Moment hierarchy for a compass-type model on a four-coordinated hexagonal net, K = (−1, −0.5)

Spins 1/2 with Pauli matrices σ = (X, Y, Z) sit on an infinite four-coordinated hexagonal net. Its 3D cell has six sites (A1 to A6), and A4(0,0,−3) is A4 shifted by (0,0,−3) cells. Each cell's twelve bonds form two symmetry classes:
class 1, K₁ = −1: x-bonds A1–A2, A1–A4(0,0,−3), A2–A4, A3–A5, A3–A6(0,0,−3), A5–A6 (making chains)
class 2, K₂ = −0.5: y-bonds A1–A3, A2–A5(1,0,0), A4–A6(0,−1,0); z-bonds A1–A6(1,0,−2), A2–A3(0,−1,1), A4–A5(0,0,1) (making hexagons)
H = Σ K σᵞᵢσᵞⱼ counts each bond once. Here γ is the bond's own axis. Bound the ground-state energy per site, e.

Bounds and proved ranges are rounded outwards (lower ends down, upper ends up). Gaps and percentages come from the printed numbers.

Let k₁, k₂ be the means of ⟨σᵞσᵞ⟩ over each class. Then e = −k₁ − 0.5 k₂. A symmetry that permutes the bonds' axes permutes X, Y and Z with them, by a rotation that includes time reversal if the permutation is odd. Squares give a first bound. Products are symmetrized, so that anticommuting strings cancel, and a string outside H is bounded by ±1.
Call A1 site 0 and A2, A4(0,0,−3), A3, A6(1,0,−2) sites 1 to 4, with T₁ = X₀X₁+X₀X₂ and T₂ = Y₀Y₃+Z₀Z₄. For V = −2.1 + T₁ + 0.5 T₂,
  0 ≤ V² = 4.41 − 4.2 T₁ − 2.1 T₂ + T₁² + T₁T₂ + 0.25 T₂².
On average T₁ = 2k₁, T₂ = 2k₂, T₁² ≤ 4, T₁T₂ = 0 and T₂² = 2, so −8.4 k₁ − 4.2 k₂ ≥ −8.91.
Multiplying by 5/42 gives e ≥ −1.0608.

Any state bounds e from above. These repeat a unit along the given cell vectors, perhaps with commuting or disjoint gates on top, so that interval arithmetic can evaluate them on the infinite lattice.
optimized unit | repeated by | e ≤
six unentangled spins | (1,0,0) (0,1,0) (0,0,1) | −1 + 10⁻⁶
six spins with 12 commuting gates exp(−iθSᶻSᶻ), one a bond, in local axes | (1,0,0) (0,1,0) (0,0,1) | −1.0310
one 12-site cluster | (1,0,0) (0,1,1) (0,0,2) | −1.0051
two 12-site clusters joined by six 4-site gates | (1,2,−1) (1,0,0) (0,0,2) | −1.0077

The matrix ⟨P†Q⟩ over any list of operators is positive semidefinite in every state. A ground state averaged over symmetries keeps its energy, so entries can be equated under translations and 12 point operations, and many vanish or coincide by spin symmetries and time reversal. Optimizing over the remaining entries, or moments, is a semidefinite program, whose dual certificate is verified in interval arithmetic. The list is centred on A1, with 1 included, and reach is the sum of an operator's sites' distances from the centre, in bonds. For example, with A1, A2, A3, A6(1,0,−2) as sites 0 to 3, the matrix's real part includes
P \ Q | X₀ | X₁ | iY₀Z₃ | iZ₀Y₂
X₀ | 1 | k₁ | −k₂ | k₂
X₁ | k₁ | 1 | 0 | 0
iY₀Z₃ | −k₂ | 0 | 1 | 0
iZ₀Y₂ | k₂ | 0 | 0 | 1

rung | operators added (how many) | moments | e ≥ | relative gap to −1.0310 | uncertified k₁, k₂ | seconds
1 | X, Y, Z to reach 1 (15); H's own bond strings to reach 1 (4) | 3 | −1.0607 | 2.9% | 0.94, 0.24 | <0.1
2 | X, Y, Z to reach 4 (414); H's own bond strings to reach 7 (156) | 913 | −1.0607 | 2.9% | 0.94, 0.24 | 0.9
3 | other Pauli strings on bonds to reach 7 (1248) | 943 | −1.0396 | 0.83% | 0.96, 0.16 | 0.9
4 | products of spins two steps apart to reach 4 (603) | 1335 | −1.0367 | 0.55% | 0.96, 0.15 | 2
5 | three-spin products to reach 3 (486) | 1369 | −1.0318 | 0.078% | 0.97, 0.13 | 2
6 | products of spins two steps apart to reach 6 (2043); three-spin products to reach 8 (2781) | 3243 | −1.0317 | 0.068% | 0.97, 0.13 | 15
Three-spin products live on connected triples.

Starting from rung 5's −1.0318, each group of operators is either dropped or extended by one shell, and the extensions' gains were used to choose rung 6:
operators | e ≥ if dropped | next reach (how many) | moments | e ≥ if extended
X, Y, Z | −1.0318 | not run | – | –
H's own bond strings | −1.0322 | not run | – | –
other Pauli strings on bonds | −1.0318 | not run | – | –
products of spins two steps apart | −1.0319 | 6 (2043) | 1772 | −1.0318
three-spin products | −1.0367 | 5 (810) | 1492 | −1.0318

Rung 6 raises the −1.0608 worked out above to −1.0317, with a separate certificate that isn't printed. So −1.0317 ≤ e ≤ −1.0310. Diagonalizing 12 sites with periods (1,0,0) (0,1,0) (0,0,2) gives an uncertified −1.0314. Minimizing and maximizing a mean under rung 5 and e ≤ −1.0310 bounds it too.
symmetry-averaged mean | rung 6, uncertified | best trial state | proved range
k₁ | 0.968 | 0.969 | 0.956 to 0.977
k₂ | 0.128 | 0.123 | 0.108 to 0.150

At other values of K₂, rung 5 and a state with commuting gates, its repeating unit and angles chosen afresh for each row, give these bounds, beside the rung's uncertified means:
K₂ | e ≥ | e ≤ | relative gap | k₁ | k₂
−1.1 | −1.1618 | −1.1455 | 1.4% | 0.82 | 0.31
−0.9 | −1.1063 | −1.0986 | 0.70% | 0.88 | 0.25
−0.7 | −1.0632 | −1.0603 | 0.27% | 0.93 | 0.19
−0.3 | −1.0114 | −1.0112 | 0.020% | 0.99 | 0.08
−0.1 | −1.0013 | −1.0012 | 0.010% | 1.00 | 0.03
0.3 | −1.0114 | −1.0112 | 0.020% | 0.99 | −0.08